Spin-1 Ising chain, with J₁, J₂, L, D and h

An infinite chain has spins S = 0 or ±1. The energy is the sum over i of w = J₁Sᵢ₋₁Sᵢ + J₂Sᵢ₋₂Sᵢ + LSᵢ₋₂Sᵢ₋₁²Sᵢ + DSᵢ² − hSᵢ. Bound the least energy per site, E₀, over all sequences, for (J₁, J₂, L, D, h) = (1, 3, 1, 2, 8), (5, −1, 4, 1, 10) and (1, 1, 2, 3, 10).

A sequence is a walk v → v′ on 9 states, the last two symbols, and w(x) is the cost of appending x. For any function u, u(v′) − u(v) telescopes, so E₀ ≥ min [w + u(v′) − u(v)] over all steps. Any cycle's mean cost is an upper bound, and the best u reaches the minimum mean cycle.

For (1, 3, 1, 2, 8), no step is cheaper than appending + to −−, so E₀ ≥ −1 − 3 − 1 + 2 − 8 = −11. Let fₖ(v) = min [w + fₖ₋₁(v′)], with f₀ = 0, be the least cost of k steps from v.

v | w(+) | w(0) | w(−) | f₁ | f₂ | f₃ | f₄
++ | −1 | 0 | 5 | −1 | −3 | −8 | −11
+0 | −3 | 0 | 7 | −3 | −8 | −11 | −12
+− | −3 | 0 | 7 | −3 | −12 | −14 | −15
0+ | −5 | 0 | 9 | −5 | −6 | −8 | −13
00 | −6 | 0 | 10 | −6 | −11 | −12 | −14
0− | −7 | 0 | 11 | −7 | −16 | −17 | −19
−+ | −9 | 0 | 13 | −9 | −10 | −12 | −17
−0 | −9 | 0 | 13 | −9 | −14 | −15 | −17
−− | −11 | 0 | 15 | −11 | −20 | −21 | −23

Cutting the walk into free pieces of k steps gives E₀ ≥ min fₖ/k = −11, −10, −7, −23/4. Karp's algorithm finds the cycle (++00), which gives E₀ ≤ −11/4, leaving gaps of 46%, 41%, 24%, 17%. Gaps are relative to the full range of the energy per site, from the minimum to the maximum mean cycle, 71/4. Take u = min [fₖ + (11/4)k] over k = 0 to 4. Then no excess Δ = w + u(v′) − u(v) + 11/4 is negative:

v | u | Δ(+) | Δ(0) | Δ(−)
++ | 0 | 7/4 | 0 | 5/4
+0 | −11/4 | 1/4 | 0 | 2
+− | −13/2 | 0 | 3/4 | 7/4
0+ | −9/4 | 0 | 9/4 | 15/2
00 | −11/2 | 0 | 11/4 | 31/4
0− | −21/2 | 0 | 19/4 | 39/4
−+ | −25/4 | 0 | 25/4 | 31/2
−0 | −17/2 | 0 | 23/4 | 55/4
−− | −29/2 | 0 | 35/4 | 71/4

Δ vanishes along 00 → 0+ → ++ → +0 → 00, which repeats (++00), so E₀ = (J₁ + 2D − 2h)/4 = −11/4. No other cycle ties. A cheapest fault, …(++00) ++0++00 (++00)…, pays 1/4 on +0 → 0+. Now vary J₂ alone. As E₀ is concave, certificates at the crossings and limits (not shown) prove the whole table.

a ground state | E₀ | range
(+) | J₂ − 4 | J₂ ≤ 1/2
(++0) | (J₂ − 11)/3 | 1/2 ≤ J₂ ≤ 11/4
(++00) | −11/4 | 11/4 ≤ J₂ ≤ 15/4
(++−−) | 1 − J₂ | J₂ ≥ 15/4

For (5, −1, 4, 1, 10), no step is cheaper than appending + to −−, so E₀ ≥ −5 + 1 − 4 + 1 − 10 = −17.

v | w(+) | w(0) | w(−) | f₁ | f₂ | f₃ | f₄
++ | −1 | 0 | 3 | −1 | −10 | −15 | −20
+0 | −10 | 0 | 12 | −10 | −14 | −20 | −24
+− | −11 | 0 | 13 | −11 | −18 | −21 | −28
0+ | −4 | 0 | 6 | −4 | −10 | −14 | −20
00 | −9 | 0 | 11 | −9 | −13 | −19 | −23
0− | −14 | 0 | 16 | −14 | −21 | −24 | −31
−+ | −7 | 0 | 9 | −7 | −10 | −17 | −22
−0 | −8 | 0 | 10 | −8 | −12 | −18 | −22
−− | −17 | 0 | 19 | −17 | −24 | −27 | −34

So E₀ ≥ min fₖ/k = −17, −12, −9, −17/2. Karp's algorithm finds the cycle (+0), which gives E₀ ≤ −5, leaving gaps of 50%, 29%, 17%, 15%. Gaps are relative to the full range, 24. Take u = min [fₖ + 5k] over k = 0 to 4. Then no excess Δ = w + u(v′) − u(v) + 5 is negative:

v | u | Δ(+) | Δ(0) | Δ(−)
++ | 0 | 4 | 0 | 0
+0 | −5 | 0 | 6 | 11
+− | −8 | 0 | 10 | 12
0+ | 0 | 1 | 0 | 3
00 | −4 | 0 | 5 | 9
0− | −11 | 0 | 13 | 18
−+ | −2 | 0 | 2 | 8
−0 | −3 | 0 | 4 | 7
−− | −14 | 0 | 16 | 24

Δ vanishes along +0 → 0+ → +0, which repeats (+0), so E₀ = (J₂ + D − h)/2 = −5. The only other such cycle, (++−), shares no state with it, so there is no residual entropy. Now vary h ≥ 0 alone.

a ground state | E₀ | range
(++−−) | −2 | 0 ≤ h ≤ 1
(++−) | (−5 − h)/3 | 1 ≤ h ≤ 10
(+0) | −h/2 | 10 ≤ h ≤ 12
(++0) | (6 − 2h)/3 | 12 ≤ h ≤ 21
(+) | 9 − h | h ≥ 21

For (1, 1, 2, 3, 10), no step is cheaper than appending + to −−, so E₀ ≥ −1 − 1 − 2 + 3 − 10 = −11.

v | w(+) | w(0) | w(−) | f₁ | f₂ | f₃ | f₄
++ | −3 | 0 | 9 | −3 | −6 | −12 | −15
+0 | −6 | 0 | 12 | −6 | −12 | −15 | −18
+− | −5 | 0 | 11 | −5 | −14 | −17 | −20
0+ | −6 | 0 | 12 | −6 | −9 | −12 | −18
00 | −7 | 0 | 13 | −7 | −13 | −16 | −19
0− | −8 | 0 | 14 | −8 | −17 | −20 | −23
−+ | −9 | 0 | 15 | −9 | −12 | −15 | −21
−0 | −8 | 0 | 14 | −8 | −14 | −17 | −20
−− | −11 | 0 | 17 | −11 | −20 | −23 | −26

So E₀ ≥ min fₖ/k = −11, −10, −23/3, −13/2. Karp's algorithm finds the cycle (++0), which gives E₀ ≤ −4, leaving gaps of 33%, 29%, 17%, 12%. Gaps are relative to the full range, 21. Take u = min [fₖ + 4k] over k = 0 to 4. Then no excess Δ = w + u(v′) − u(v) + 4 is negative:

v | u | Δ(+) | Δ(0) | Δ(−)
++ | 0 | 1 | 0 | 7
+0 | −4 | 0 | 3 | 11
+− | −6 | 0 | 4 | 9
0+ | −2 | 0 | 2 | 12
00 | −5 | 0 | 4 | 13
0− | −9 | 0 | 7 | 15
−+ | −5 | 0 | 5 | 18
−0 | −6 | 0 | 5 | 15
−− | −12 | 0 | 10 | 21

Δ vanishes along +0 → 0+ → ++ → +0, which repeats (++0), so E₀ = (J₁ + J₂ + 2D − 2h)/3 = −4. No other cycle ties. A cheapest fault, …(++0) +++0 (++0)…, pays 1 on ++ → ++. Now vary D alone.

a ground state | E₀ | range
(+) | D − 6 | D ≤ 0
(++0) | (2D − 18)/3 | 0 ≤ D ≤ 15/2
(++00) | (2D − 19)/4 | 15/2 ≤ D ≤ 17/2
(+00) | (D − 10)/3 | 17/2 ≤ D ≤ 10
(0) | 0 | D ≥ 10